²⁷Mg in the p1/2–s1/2–d5/2 shell model with a surface delta force

²⁷Mg is modelled as six protons and nine neutrons outside an inert ¹²C core, in the finite basis of the orbits 0p1/2, 1s1/2 and 0d5/2 at ε = 0, 3.1 and 3.9 MeV. They interact only through the surface delta force −4πA δ(Ω₁₂), with all radial integrals set to 1 and A = 0.8 MeV. Bound the ground-state energy E, the lowest of 302 levels.

After allowing for any numerical error, bounds are rounded outwards (lower ones down, upper ones up). Gaps come from the printed numbers.

Diagonal elements of the interaction V, in MeV:
p1/2–p1/2, J = 0, 1: −0.80, −0.80
p1/2–s1/2, J = 0, 1: −1.60, −1.07 (T = 0) and 0, −0.53 (T = 1)
p1/2–d5/2, J = 2, 3: −1.60, −0.91 (T = 0) and 0, −0.69 (T = 1)
s1/2–s1/2, J = 0, 1: −0.80, −0.80
s1/2–d5/2, J = 2, 3: −0.64, −1.60 (T = 0) and −0.96, 0 (T = 1)
d5/2–d5/2, J = 0…5: −2.40, −1.30, −0.55, −0.73, −0.23, −1.14
Between J = 0 pairs in p1/2, s1/2, d5/2, V ≈ [−0.80, −0.80, −1.39; −0.80, −0.80, −1.39; −1.39, −1.39, −2.40].

Average over all determinants of protons (p1/2)² (s1/2)² (d5/2)², neutrons (p1/2)² (s1/2)² (d5/2)⁵. Pair counts times means of the unrounded V, isospin 0 then 1, are 3·(−0.80000) + 3·(−0.80000) for p1/2–p1/2, 4·(−1.20000) + 12·(−0.40000) for p1/2–s1/2, 7·(−1.20000) + 21·(−0.40000) for p1/2–d5/2, 3·(−0.80000) + 3·(−0.80000) for s1/2–s1/2, 7·(−1.20000) + 21·(−0.40000) for s1/2–d5/2 and (35/6)·(−1.02857) + (91/6)·(−0.48000) for d5/2–d5/2. With Σε = 39.7, this centroid gives E ≤ −26.37.

H is the sum over 105 pairs of V + (ε₁ + ε₂)/14, whose lowest eigenvalues, with their (J, T), are at least −3.590 (0⁺, 1), −1.945 (1⁺, 0), −1.796 (3⁺, 0), −1.379 (0⁻, 0) and −1.322 (2⁻, 0). So E ≥ 105·(−3.590) ≥ −376.95. By Sasaki's bound one pair state holds at most (15 − 1)/2 = 7 pairs, so filling the multiplets gives E ≥ 21·(−3.590) + 21·(−1.945) + 49·(−1.796) + 7·(−1.379) + 7·(−1.322) ≥ −223.15.

Minimizing ⟨H⟩ over two-body density matrices that obey necessary conditions gives a lower bound. Coupled to good angular momentum, the matrix has 30 entries, with ⟨T²⟩ ≥ 15/4. D, Q and G require ⟨O†O⟩ ≥ 0 for O = aa, a†a† and a†a, and T1 and T2 require ⟨O†O + OO†⟩ ≥ 0 for a†a†a† and a†a†a, in blocks labelled by the rank, parity and isospin of O. Where a row's optimum clearly violates a block not yet imposed, one is named. The last row gives up isospin averaging, to fix exactly Z = 6 valence protons.
conditions | blocks, largest size | E ≥ | gap | violated eigenvalue | time
D | 16, 3 | −376.92 | 7588% | G(1⁺, 0): −12 | 10 ms
DQ | 32, 3 | −56.72 | 566% | G(1⁺, 0): −0.89 | 30 ms
DG | 36, 3 | −39.48 | 188% | Q(3⁺, 0): −0.19 | 40 ms
DQG | 52, 3 | −34.93 | 88% | T2(3/2⁺, 1/2): −0.13 | 40 ms
+T1 | 75, 8 | −34.93 | 88% | T2(3/2⁺, 1/2): −0.13 | 60 ms
+T2 | 102, 24 | −33.50 | 56% | – | 0.2 s
+sharp Z | 110, 48 | −31.46 | 12% | – | 0.9 s
From above, Hartree–Fock (0.1 s) gives −29.17 and diagonalization in the better parity sector (146 states, 70 ms) gives −30.93. So −31.46 ≤ E ≤ −30.93 MeV, with the lower bound from the +sharp Z row, whose own certificate isn't printed. Gaps to that upper bound are shares of 4.56 MeV, the trial state's gain below the centroid.

In the trial state, the DQG certificate's squares make up its gap of 4.00 MeV (G 53%, Q 47%). Of its 20 G blocks, these matter most. Listed, from unrounded values, are the lowest eigenvalue at the DQ optimum, the MeV lost if the block is dropped, its squares' value in the trial state, and the main transitions in its leading square.
block | eigenvalue | loss | value | transitions
(1⁺, 0) | −0.89 | 2.2 | 0.82 | 94% d5/2→d5/2, 6% p1/2→p1/2
(3⁺, 0) | −0.89 | 1.9 | 1.12 | 42% d5/2→s1/2, 33% d5/2→d5/2, 25% s1/2→d5/2
(1⁻, 0) | −0.51 | 0.066 | 0.03 | 91% s1/2→p1/2, 9% p1/2→s1/2
(3⁻, 0) | −0.56 | 0.041 | 0.05 | 94% d5/2→p1/2, 6% p1/2→d5/2
(2⁻, 0) | −0.56 | 0.036 | 0.07 | 95% d5/2→p1/2, 5% p1/2→d5/2
(0⁻, 0) | −0.51 | 0.021 | 0.01 | 95% s1/2→p1/2, 5% p1/2→s1/2

The orbits' occupations (uncertified), and the number of pairs in the fullest J = 0 isotriplet, with I the total spin:
optimum | p1/2 | s1/2 | d5/2 | pairs | ⟨I²⟩
DQ | 3.50 | 3.04 | 8.46 | 11.41 | −96.2
DQG | 3.91 | 3.07 | 8.02 | 3.25 | 0.0
+T1 | 3.91 | 3.07 | 8.02 | 3.25 | 0.0
+T2 | 3.88 | 3.02 | 8.10 | 3.24 | 0.1
Hartree–Fock | 4.00 | 3.27 | 7.73 | 3.00 | 14.4
diagonalization | 3.91 | 3.27 | 7.82 | 3.01 | 8.8
The +T2 optimum is still no state, as an odd number of nucleons has ⟨I²⟩ ≥ 3/4.

The lowest level of each of these spins, with the same H, has these two lower bounds and upper bound:
I | DQG | +T2, proton number fixed exactly | E ≤
1/2 | −34.88 | −31.26 | −30.83
3/2 | −34.65 | −31.46 | −29.23
5/2 | −34.20 | −31.27 | −30.93
7/2 | −33.51 | −30.75 | −28.54
9/2 | −32.56 | −29.91 | −28.96
11/2 | −31.40 | −28.73 | −27.19
13/2 | −30.02 | −27.05 | −26.88
These figures can't order I = 1/2 or 3/2 against I = 5/2. Above the I = 5/2 level, I = 9/2 lies at 1.02 to 2.31, I = 7/2 lies at 0.18 to 2.73 and I = 11/2 lies at 2.20 to 4.08 MeV, and I = 13/2 lies above it too.